An electron in a hexagonal nanocrystal with 13 facets

In nm, the crystal is cut out by z ≥ −7, x + z ≤ 10 and 2x + z ≤ 11, with their images under rotations by 60° about z. Bound the lowest eigenvalue λ of the continuum −∇² with hard walls, and the confinement energy 38.1λ/m meV for an effective mass of m = 0.13 electron masses.

Bounds are rounded outwards (lower ones down, upper ones up). Gaps, percentages and energies in meV come from the printed bounds.

facet | copies | corners | area | distance from (0, 0, −3/2) | copies×area/distance
z = −7 | 1 | (−9, −3√3, −7), (0, −6√3, −7), (9, −3√3, −7), (9, 3√3, −7), (0, 6√3, −7), (−9, 3√3, −7) | 162√3 | 11/2 | 324√3/11
x + z = 10 | 6 | (1, −√3/3, 9), (1, √3/3, 9), (0, 0, 10) | √6/3 | 23√2/4 | 8√3/23
2x + z = 11 | 6 | (9, −3√3, −7), (9, 3√3, −7), (1, √3/3, 9), (1, −√3/3, 9) | 80√15/3 | 5√5/2 | 64√3

The volume is 297√3 + 23√3/3 + 2000√3/3 = 2914√3/3, and a ball of that volume has a lower level (Faber–Krahn), so λ ≥ 0.1813. A trial state that is constant on scaled copies of the surface gives λ ≤ π²Σ(area/distance)/(3×volume) ≈ π²×162.47/(3×1682.4), at most 0.3178.

The section at height z has the area S = 121√3/2 − 11√3 z + √3 z²/2 for −7 ≤ z ≤ 9 and 200√3 − 40√3 z + 2√3 z² for 9 ≤ z ≤ 10. By Faber–Krahn in the plane it costs at least V = (2.4048255…)²π/S, so the lowest level of −f″ + Vf is a lower bound. With each slab's least V, integrate −f″ + Vf = 0.201f downwards from f(10) = 0:

down to z | largest S | V ≥ | −f′/f
9 | 3.464 | 5.24 | 2.30
8 | 7.794 | 2.33 | 1.49
7 | 13.86 | 1.31 | 1.10
6 | 21.65 | 0.839 | 0.852
5 | 31.18 | 0.582 | 0.677
4 | 42.44 | 0.428 | 0.545
3 | 55.43 | 0.327 | 0.437
2 | 70.148 | 0.259 | 0.346
1 | 86.60 | 0.209 | 0.263
0 | 104.8 | 0.173 | 0.186
−1 | 124.7 | 0.145 | 0.108
−2 | 146.4 | 0.124 | 0.026
−3 | 169.7 | 0.107 | −0.069
−4 | 194.9 | 0.0932 | −0.195
−5 | 221.7 | 0.0819 | −0.400
−6 | 250.3 | 0.0725 | −0.919
−7 | 280.6 | 0.0647 | −29

With no node, λ ≥ 0.201. Among states even under x → −x and y → −y, Liu's Crouzeix–Raviart bound (11562 faces) puts the first two levels above 0.208 and 0.378. Given the second, Lehmann–Goerisch turns each Ritz upper bound into a lower one, here with polynomials on 93 tetrahedra:

degree | functions | lower | upper | gap/upper | time
2 | 103 | 0.2229 | 0.2313 | 3.6% | 20 ms
3 | 369 | 0.22758 | 0.22804 | 0.20% | 60 ms
4 | 902 | 0.227829 | 0.227872 | 0.019% | 0.1 s
6 | 3141 | 0.2278535 | 0.2278585 | 0.0022% | 0.6 s

With 0.2278535 ≤ λ ≤ 0.2278585, the energy is 66.7786 to 66.7801 meV, of which Faber–Krahn proves 80% and the slices 88%. The lowest level that is odd under x → −x lies in [0.43060, 0.43085], by the same method, so it is 59.418 to 59.494 meV higher.